H at 15 bohr from a dielectric, m = 1: a lower bound from the local energy, built term by term

An electron is kept in z > 0 by a hard wall, and is at distance b from a nucleus B of charge 1, fixed on the z axis at z = 15. Its distance from B's mirror image A is a. The medium behind the wall gives each charge an image of −0.5 times that charge. E is the lowest level with angular momentum 1 about the z axis. In atomic units, without the constant Coulomb energy between A and B,
  H = −∇²/2 + V, with V = 1/(2a) − 1/b − 1/(8z).
A large variational calculation gives E ≈ −0.117033 (computed), and the continuum for this symmetry starts at −0.0078125. The task is to prove a lower bound without a basis set.

The configurations are 0 ≤ a − b ≤ 30 ≤ a + b. Let c = (a² + b² − 900)/(2ab), the cosine of the angle between the directions to A and B. Also z = (a² − b²)/60. The lowest state is unique and has no nodes beyond those that its symmetry forces, so it is χ times a function of a and b, where χ = x + iy. As ∇²χ = 0, ∇²(χf) = χΔf, where Δf = ∇²f + 2∇χ·∇f/χ. Then
  |∇a|² = 1, |∇b|² = 1, ∇a·∇b = c, Δa = 4/a, Δb = 4/b.

The local energy of φ = χ exp(−S) is
  W = Hφ/φ = V + ΔS/2 − |∇S|²/2.
For any state ψ of this form, integration by parts gives ⟨ψ|H − W|ψ⟩ = ∫|∇ψ − ψ∇φ/φ|²/2 ≥ 0, so E ≥ inf W (Barta's inequality). Here S must be finite inside the region. It may have cusps, but no kink across a surface, which would add a delta function to W. W is concave in the coefficients of S, so optimizing them is a convex problem with one constraint for each configuration, and only a few constraints are active. Adding a multiple of f to S changes W at the rate Δf/2 − ∇S·∇f. It can raise the best bound by at most its coefficient times the sum of these rates, weighted by the active constraints' Lagrange multipliers. Limits are for ε → 0⁺. Where W diverges, the constraint is that its leading coefficient is not negative, and the rates are those of that coefficient. The rates use the printed coefficients. Multipliers and optimized values are only computed. The multipliers add up to 1, apart from those where W diverges, and negligible ones are left out. “Proved” means that W ≥ the bound, with its denominators cleared, was verified rigorously for all configurations by Bernstein subdivision. Proved bounds are rounded down, and the gaps and their percentages come from the bounds and E as printed.

Start with S = αb + βa + γ ln(a² − b²), for which
  W = (4β + 1)/(2a) + (2α − 1)/b − 1/(8z) − 2γa²/(a² − b²)² − 2γb²/(a² − b²)² + 4γabc/(a² − b²)² − (β + 2γa/(a² − b²))²/2 − (α − 2γb/(a² − b²))²/2 − c(α − 2γb/(a² − b²))(β + 2γa/(a² − b²)).
With γ = −0.3, β = 0.07 and α = 0.5, E ≥ −0.206 is proved, which leaves a gap of 0.089 to the computed E.
At the optimum, the active constraints are:
  (1) a = 26.59, b = 25.42: multiplier 1
  (2) a = 30 + ε, b = ε (at B): εW → 2α − 1, multiplier 0.29

Each new term comes from a scan of simple ones, with constants sized from the variational wave function. Every candidate in turn is added, with all the coefficients roughly optimized, and one is picked by how much of the gap it closes, with a penalty for a long Δf. The other candidates shown are sampled afterwards, favouring those that gain, but leaving out any that beat it or nearly tie. Pairs of the candidates shown are tried too, though some may be skipped. A pair is kept only if it looks clearly better than those tried that include the term picked and have no tiny coefficient. The search also tries dropping a term that it added earlier, or changing any constant in it. These tries are reported only when they are adopted.

Round 1. About 50 candidates are tried for a term δf, including these:
  f = a/(a + b), Δf = 4/(a(a + b)) − 2(3 + c)/(a + b)² − 4a/(b(a + b)²) + 4a(1 + c)/(a + b)³.
  f = ln(200 + ab), Δf = 4a/(b(200 + ab)) + 4b/(a(200 + ab)) + 2c/(200 + ab) − a²/(200 + ab)² − b²/(200 + ab)² − 2abc/(200 + ab)².
  f = ab, Δf = 4a/b + 4b/a + 2c. It makes ε²W → −2δ² at a = 1/ε + 30, b = 1/ε, so δ = 0.
  f = b²/a, Δf = 10/a − 2b²/a³ − 4bc/a².
  f = (a − b)², Δf = 20 − 8a/b − 8b/a − 4c.
  f = a²/(100 + a), Δf = 10/(100 + a) − 8a/(100 + a)² + 2a²/(100 + a)³.
  f = (a − b)⁵, Δf = 20(a − b)⁴/a − 20(a − b)⁴/b + 40(1 − c)(a − b)³.
With all the coefficients optimized again:
  f | rates at (1), (2) | weighted sum | best δ | bound
  a/(a + b) | 0.0061, −0.067 | −0.013 | −3.4 | −0.174
  ln(200 + ab) | −0.019, 0.3 | 0.068 | 2.2 | −0.130
  b²/a | −1.1, 0 | −1.1 | −0.13 | −0.122
  (a − b)² | 2.8, −120 | −32 | −0.0024 | −0.150
  a²/(100 + a) | 0.011, 0 | 0.011 | no gain (meaning under about 1% of what is left to gain)
  (a − b)⁵ | 27, −8100000 | −2300000 | −0.000000033 | −0.159
Keep b²/a, so that S = αb + βa + γ ln(a² − b²) + δb²/a.
With δ = −0.13, γ = −0.4, β = 0.0286 and α = 0.524, E ≥ −0.1223 is proved, which leaves a gap of 0.0053.
At the optimum, the active constraints are:
  (1) a = 33.8, b = 3.8 (on the axis): multiplier 0.46
  (2) a = 26.45, b = 3.55 (between A and B): multiplier 0.44
  (3) a = 1/ε + 15 + 27.5ε, b = 1/ε + 15 − 27.5ε (far away): W → −α²/2 − αβ − αδ − β²/2 − βδ − 18γ²/121 − δ²/2 − 18γ/121 − 3/44, multiplier 0.1
Constraint (1) lies on a = 30 + b, where
  W = (2α − 1)/b − 1/(8(15 + b)) + (4β + 10δ + 1)/(2(30 + b)) − 2δb/(30 + b)² − δb²/(30 + b)³ − 2γ(30 + b)²/(900 + 60b)² + 4γb(30 + b)/(900 + 60b)² − 2γb²/(900 + 60b)² − (α + β + 2δb/(30 + b) − δb²/(30 + b)² + 2γ(30 + b)/(900 + 60b) − 2γb/(900 + 60b))²/2.

Round 2. About 35 candidates are tried for a term ηf, including these:
  f = (a − b)⁶, Δf = 24(a − b)⁵/a − 24(a − b)⁵/b + 60(1 − c)(a − b)⁴.
  f = ln(10 + a + b), Δf = 4/(a(10 + a + b)) + 4/(b(10 + a + b)) − 2(1 + c)/(10 + a + b)².
  f = b/a, Δf = 4/(ab) − 2b/a³ − 2c/a².
  f = ln(100 + b²), Δf = 10/(100 + b²) − 4b²/(100 + b²)².
  f = ln(50 + ab), Δf = 4a/(b(50 + ab)) + 4b/(a(50 + ab)) + 2c/(50 + ab) − a²/(50 + ab)² − b²/(50 + ab)² − 2abc/(50 + ab)².
  f = b²/(100 + b²), Δf = 10/(100 + b²) − 18b²/(100 + b²)² + 8b⁴/(100 + b²)³.
  f = 1/(a² + b²), Δf = −4(1800 + a² + b²)/(a² + b²)³.
With all the coefficients optimized again:
  f | rates at (1), (2), (3) | weighted sum | best η | bound
  (a − b)⁶ | −68000000, 35000000, 0 | −16000000 | −0.000000000064 | −0.1214
  ln(10 + a + b) | −0.0097, 0.016, 0 | 0.0026 | 1.2 | −0.1206
  b/a | 0.0014, 0.0014, 0 | 0.0013 | 0.29 | −0.1218
  ln(100 + b²) | 0.0080, 0.011, 0 | 0.0085 | 0.33 | −0.1198
  ln(50 + ab) | −0.022, 0.0073, 0 | −0.0069 | −0.065 | −0.1217
  b²/(100 + b²) | 0.0051, 0.0083, 0 | 0.0060 | 0.33 | −0.1204
  1/(a² + b²) | 0.000024, −0.000058, 0 | −0.000014 | −180 | −0.1202
Keep ln(100 + b²), so that S = αb + βa + γ ln(a² − b²) + δb²/a + η ln(100 + b²).
With η = 0.34, δ = −0.12, γ = −0.27, β = 0.019 and α = 0.5, E ≥ −0.1199 is proved, which leaves a gap of 0.0029.
At the optimum, the active constraints are:
  (1) a = 35.8, b = 5.8 (on the axis): multiplier 0.52
  (2) a = 26.5, b = 3.5 (between A and B): multiplier 0.44
  (3) a = 164.14, b = 163.86: multiplier 0.04
  (4) a = 30 + ε, b = ε (at B): εW → 2α − 1, multiplier 0.03

Round 3. About 30 candidates are tried for a term ζf, including these:
  f = ln(32 − a + b), Δf = −4/(a(32 − a + b)) + 4/(b(32 − a + b)) + 2(c − 1)/(32 − a + b)².
  f = 1/(a² + b²).
  f = ln(10 + a + b).
  f = 1/a, Δf = −2/a³.
  f = ln(50 + ab).
  f = (a − b)²/(500 + (a − b)²), Δf = 1000(450000 − 5200a² + 10400ab − 5200b² − a⁴ + 4a³b − 6a²b² + 4ab³ − b⁴)/(ab(500 + a² − 2ab + b²)³).
  f = ln(35 − a + b), Δf = −4/(a(35 − a + b)) + 4/(b(35 − a + b)) + 2(c − 1)/(35 − a + b)².
With all the coefficients optimized again:
  f | rates at (1), (2), (3), (4) | weighted sum | best ζ | bound
  ln(32 − a + b) | 0.14, −0.079, −0.0011, 1 | 0.068 | 0.016 | −0.11927
  1/(a² + b²) | 0.000021, −0.000058, 0.000000090, 0 | −0.000015 | −150 | −0.11819
  ln(10 + a + b) | −0.012, 0.016, −0.0023, 0.05 | 0.0022 | 1.2 | −0.11831
  1/a | 0.00037, −0.00075, 0.000014, 0 | −0.00014 | −17 | −0.11812
  ln(50 + ab) | −0.041, 0.0087, −0.0047, 1.2 | 0.018 | 0.021 | −0.11961
  (a − b)²/(500 + (a − b)²) | −0.0044, 0.0086, 0.00011, −0.031 | 0.00057 | 0.32 | −0.11969
  ln(35 − a + b) | 0.058, −0.055, −0.0010, 0.4 | 0.018 | 0.051 | −0.11938
Keep 1/a, so that S = αb + βa + γ ln(a² − b²) + δb²/a + η ln(100 + b²) + ζ/a.
With ζ = −17, η = 0.34, δ = −0.112, γ = −0.4, β = 0.0083 and α = 0.5, E ≥ −0.11814 is proved, which leaves a gap of 0.0011.
At the optimum, the active constraints are:
  (1) a = 29.27, b = 4.27: multiplier 0.78
  (2) a = 36.1, b = 6.1 (on the axis): multiplier 0.2
  (3) a = 25.9, b = 24.1: multiplier 0.02
  (4) a = 30 + ε, b = ε (at B): εW → 2α − 1, multiplier 0.032

Round 4. Try other constants in the term ln(100 + b²), written as ln(k + b²):
  k = 20: −0.11945
  k = 50: −0.11860
  k = 300: −0.11793
  k = 500: −0.11834
Keep k = 300, so that S = αb + βa + γ ln(a² − b²) + δb²/a + η ln(300 + b²) + ζ/a.
With ζ = −30, η = 1.23, δ = −0.142, γ = −0.5, β = 0.0007 and α = 0.5, E ≥ −0.11795 is proved, which leaves a gap of 0.00092.
At the optimum, the active constraints are:
  (1) a = 29.6, b = 3.97: multiplier 0.83
  (2) a = 40, b = 10 (on the axis): multiplier 0.15
  (3) a = 27.9, b = 26.1: multiplier 0.02
  (4) a = 30 + ε, b = ε (at B): εW → 2α − 1, multiplier 0.024

Round 5. About 30 candidates are tried for a term κf, including these:
  f = (a − b)³, Δf = −12a²/b + 48a + 12b²/a − 48b − 12ac + 12bc.
  f = (a − b)²/(200 + (a − b)²), Δf = 400(180000 − 3700a² + 7400ab − 3700b² − a⁴ + 4a³b − 6a²b² + 4ab³ − b⁴)/(ab(200 + a² − 2ab + b²)³).
  f = b(a − b)², Δf = 4a²/b − 20a − 8b²/a + 28b + 4ac − 8bc.
  f = (a − b)².
  f = ab/(50 + ab), Δf = −50(45000 − 250a² − 900ab − 250b² − a³b − ab³)/(ab(50 + ab)³).
  f = b/a.
With all the coefficients optimized again:
  f | rates at (1), (2), (3), (4) | weighted sum | best κ | bound
  (a − b)³ | 310, −410, 11, −5400 | 66 | 0.0000035 | −0.11778
  (a − b)²/(200 + (a − b)²) | −0.00012, −0.0015, 0.013, −0.020 | −0.00054 | −0.92 | −0.11759
  b(a − b)² | −25, −360, 68, 1800 | −30 | −0.000013 | −0.11767
  (a − b)² | 5.9, −9, 2.7, −120 | 0.72 | 0.00031 | −0.11777
  ab/(50 + ab) | −0.0085, −0.0052, −0.0013, 1.2 | 0.021 | 0.0043 | −0.11791
  b/a | 0.000040, −0.0051, −0.014, 0.067 | 0.00060 | 0.60 | −0.11771
Keep (a − b)²/(200 + (a − b)²), so that S = αb + βa + γ ln(a² − b²) + δb²/a + η ln(300 + b²) + ζ/a + κ(a − b)²/(200 + (a − b)²).
With κ = −0.9, ζ = −30, η = 1.26, δ = −0.158, γ = −0.49, β = 0.0102 and α = 0.49204, E ≥ −0.11761 is proved, which leaves a gap of 0.00058.

In all, S = 0.49204b + 0.0102a − 0.49 ln(a² − b²) − 0.158b²/a + 1.26 ln(300 + b²) − 30/a − 0.9(a − b)²/(200 + (a − b)²)
gives E ≥ −0.11761. The gap is 0.65% of the first one, and 0.53% of the binding energy. Optimized, all the terms give −0.11759, and leaving out one that was added earlier would give:
  without b²/a: −0.1348
  without ln(300 + b²): −0.1199
  without 1/a: −0.1198